Sturm sequences for twelve bosons that pair into molecules

Atoms a and molecules b are bosons with a†a + 2b†b = 12, and H = Ub†²b² + δb†b + g(b†a² + h.c.). Enclose the two lowest levels E₀ and E₁ for
  (a) U = −2, δ = 1, g = 3
  (b) U = 3, δ = 8, g = 1
  (c) U = −1, δ = 2, g = 1
  (d) U = 3, δ = −6, g = 1

Bounds are rounded outwards (lower ones down, upper ones up), and square roots are rounded up. Percentages come from the rounded numbers as printed, and are rounded up.

(a) In the states with k molecules, for k = 0 to 6, H is tridiagonal, and the squared element from k to k + 1 is cₖ = g²(k + 1)(12 − 2k)(11 − 2k). The diagonal is d = (0, 1, −2, −9, −20, −35, −54), and c = (1188, 1620, 1512, 1080, 540, 108). With √c ≤ (34.5, 40.3, 38.9, 32.9, 23.3, 10.4), Gershgorin gives E₀ ≥ −81.2. Gaussian elimination writes H − E as a sum of squares, weighted by the pivots q₀ = d₀ − E and qₖ₊₁ = dₖ₊₁ − E − cₖ/qₖ. By Sylvester's law of inertia, as many are negative as there are levels below E. They are exact fractions, shown rounded:
E | pivots (rounded) | levels below E
−73.3 | 73.30, 58.09, 43.41, 29.47, 16.66, 5.88, 0.93 | 0
−73.2 | 73.20, 57.97, 43.25, 29.24, 16.27, 5.01, −2.36 | 1
−60.1 | 60.10, 41.33, 18.91, −28.87, 77.50, 18.13, 0.14 | 1
−60 | 60.00, 41.20, 18.68, −29.94, 76.07, 17.90, −0.03 | 2
So −73.3 < E₀ < −73.2 and −60.1 < E₁ < −60. E₁ − E₀ is 13.2 to within 0.8%.

(b) The diagonal is d = (0, 8, 22, 42, 68, 100, 138), and c = (132, 180, 168, 120, 60, 12). With √c ≤ (11.5, 13.5, 13, 11, 7.8, 3.5), Gershgorin gives E₀ ≥ −17.
E | pivots (rounded) | levels below E
−10.6 | 10.60, 6.15, 3.32, 1.97, 17.71, 107.21, 148.49 | 0
−10.5 | 10.50, 5.93, 2.14, −26.06, 83.11, 109.78, 148.39 | 1
7.2 | −7.20, 19.13, 5.39, 3.64, 27.88, 90.65, 130.67 | 1
7.3 | −7.30, 18.78, 5.12, 1.86, −3.65, 109.13, 130.59 | 2
So −10.6 < E₀ < −10.5 and 7.2 < E₁ < 7.3. E₁ − E₀ is 17.8 to within 0.6%.

(c) The diagonal is d = (0, 2, 2, 0, −4, −10, −18), and c = (132, 180, 168, 120, 60, 12). With √c ≤ (11.5, 13.5, 13, 11, 7.8, 3.5), Gershgorin gives E₀ ≥ −24.5.
E | pivots (rounded) | levels below E
−22.2 | 22.20, 18.25, 14.34, 10.48, 6.75, 3.32, 0.58 | 0
−22.1 | 22.10, 18.13, 14.17, 10.24, 6.39, 2.70, −0.34 | 1
−19.3 | 19.30, 14.46, 8.85, 0.32, −357.25, 9.47, 0.03 | 1
−19.2 | 19.20, 14.33, 8.63, −0.26, 482.66, 9.08, −0.12 | 2
So −22.2 < E₀ < −22.1 and −19.3 < E₁ < −19.2. E₁ − E₀ is 2.9 to within 3.5%.

(d) The diagonal is d = (0, −6, −6, 0, 12, 30, 54), and c = (132, 180, 168, 120, 60, 12). With √c ≤ (11.5, 13.5, 13, 11, 7.8, 3.5), Gershgorin gives E₀ ≥ −32.5.
E | pivots (rounded) | levels below E
−25.8 | 25.80, 14.68, 7.54, 3.52, 3.74, 39.76, 79.50 | 0
−25.7 | 25.70, 14.56, 7.34, 2.81, −4.95, 67.82, 79.52 | 1
−11.1 | 11.10, −6.79, 31.60, 5.78, 2.35, 15.60, 64.33 | 1
−11 | 11.00, −7.00, 30.71, 5.53, 1.30, −5.12, 67.35 | 2
So −25.8 < E₀ < −25.7 and −11.1 < E₁ < −11. E₁ − E₀ is 14.7 to within 0.7%.